Bosons with three-body repulsion on the diamond lattice at filling 1/2

Each site of the infinite diamond lattice holds any number of bosons, n = b†b. A site has 4 neighbours.
H = −Σ_⟨ij⟩ K_ij + Σ u_i, with K_ij = b_i†b_j + h.c. and u = (16/3)n(n − 1)(n − 2).
Bound e, the lowest energy per site at mean density ⟨n⟩ = 1/2.

Bounds and percentage ranges are rounded outwards (lower ends down, upper ends up). Gaps and other percentages come from the printed numbers.

Anderson's bound writes H as a sum of overlapping cluster Hamiltonians h, each at least its lowest level. A chemical potential handles the density: replacing u by v = u + 4n shifts e by 2. Each h conserves N = Σ n, so small N can be diagonalized (levels at or near the minimum are rounded down, to certified floors). For the tail of large N, h is bounded by a sum of one-site floors, since ±K_ij ≤ n_i + n_j.
A bond has h = −K₁₂ + ¼(v₁ + v₂). On |1, 1⟩, |2, 0⟩ (symmetrized) it is [2, −2; −2, 2]. For N = 0…2 the lowest levels are 0, −0.0001, −0.0001. For whole n the floor is (4/3)n³ − 4n² + (8/3)n ≥ 0 on each end, so h ≥ 0 for all N. So e ≥ −2 + 2 × (−0.0001) ≥ −2.001.

For the star of bonds around a site, let h be 0.51u + 1.87n at the centre, plus the mean of 0.49u + 1.79n − 2K over its 4 neighbours. For N = 0…5 the lowest levels are 0, −0.068, −0.1368, −0.1366, −0.049, 0.14, and none is below 0.448 from there to N = 10. For whole n the floor is 2.72n³ − 8.16n² + 5.31n ≥ 3n − 6.26 on the centre and (49/75)n³ − 1.96n² + (301/240)n ≥ 3n − 6.105 on each of 4 tips, so h ≥ 3N − 30.68, which is at least 2.32 from N = 11 on. The stars add up to H with u replaced by u + 3.66n, so e ≥ −1.83 − 0.1368 ≥ −1.967.

Trial states bound e from above. The best Gutzwiller product of one-site states that was found has probabilities P(0), P(1), … ≈ 0.579, 0.343, 0.077, 0.001, <0.001, … with |⟨b⟩| = 0.69. From its unrounded amplitudes, on-site energy 0.03 and hopping −1.906 give e ≤ −1.876. Products of clusters of 2 sites, holding 1/4 of the bonds, give −1.880. Those of 4 sites, holding 3/8 of the bonds, give −1.882.

In the table, a cluster's bonds first have equal weights within a class, each with its share of its ends. Then each u, n and bond gets its own weight. The chemical potential is optimized for every entry. Sectors up to the listed N are certified one by one, on symmetric states, which hold the lowest level by Perron–Frobenius. A double star is a bond and every bond that touches it. Gaps from the reweighted bounds to −1.882 are relative to T = 1.91, the size of the hopping energy in the cluster product.
clusters | sites | N ≤ | states in the largest sector | e ≥ (equal) | e ≥ (reweighted) | gap | seconds
bonds | 2 | 24 | 13 | −2.001 | −2.001 | 6.2% | 0.04
stars | 5 | 10 | 94 | −1.968 | −1.967 | 4.5% | 0.1
hexagons | 6 | 12 | 561 | −1.966 | −1.966 | 4.4% | 0.2
double stars | 8 | 16 | 8496 | −1.949 | −1.945 | 3.3% | 3

Once averaged over the lattice's symmetries, a state has the same ⟨n⟩, ⟨u⟩ and ⟨K⟩ throughout each class, and reweighting exploits that. The optimum of the equally weighted double stars has these uncertified averages:
part | averages | its best share of the class's u or K
α: 2 sites of degree 4 | ⟨n⟩ = 0.50, ⟨u⟩ = 0.013 | 0.67
β: 6 sites of degree 1 | ⟨n⟩ = 0.50, ⟨u⟩ = 0.010 | 0.33
1 bond α–α | ⟨K⟩ = 0.95 | 0.31
6 bonds α–β | ⟨K⟩ = 0.98 | 0.69
After reweighting, ⟨u⟩ = 0.013 on sites and ⟨K⟩ = 0.98 on bonds. Leaving the weights of n, of u or of the bonds unoptimized gives −1.948, −1.945 or −1.949. With all weights free, also making equivalent sites agree on every P(n) up to n = 4 adds nothing visible. At the reweighted optimum (−1.945) the 8-site cluster has N = 4, and P(n) ≈ 0.571, 0.358, 0.070, 0.001, <0.001, … on a site of degree 4, against 0.578, 0.345, 0.076, 0.001, <0.001, … in the cluster product. Thus −1.945 ≤ e ≤ −1.882, and the Gutzwiller bound is too high by 0.31% to 3.7% of T.

With the hopping scaled by s, using reweighted double stars:
s | e ≥ | Gutzwiller e ≤ | its largest |⟨b⟩|
1/4 | −0.484 | −0.462 | 0.68
1/2 | −0.969 | −0.929 | 0.69
3/4 | −1.456 | −1.401 | 0.69
5/4 | −2.435 | −2.354 | 0.69
3/2 | −2.926 | −2.834 | 0.69
2 | −3.911 | −3.799 | 0.70
As e is concave in s, the true hopping energy at s = 1 is at least (−3.911 + 1.882)/1 = −2.029 and at most (−1.882 + 0.484)/0.75 = −1.864.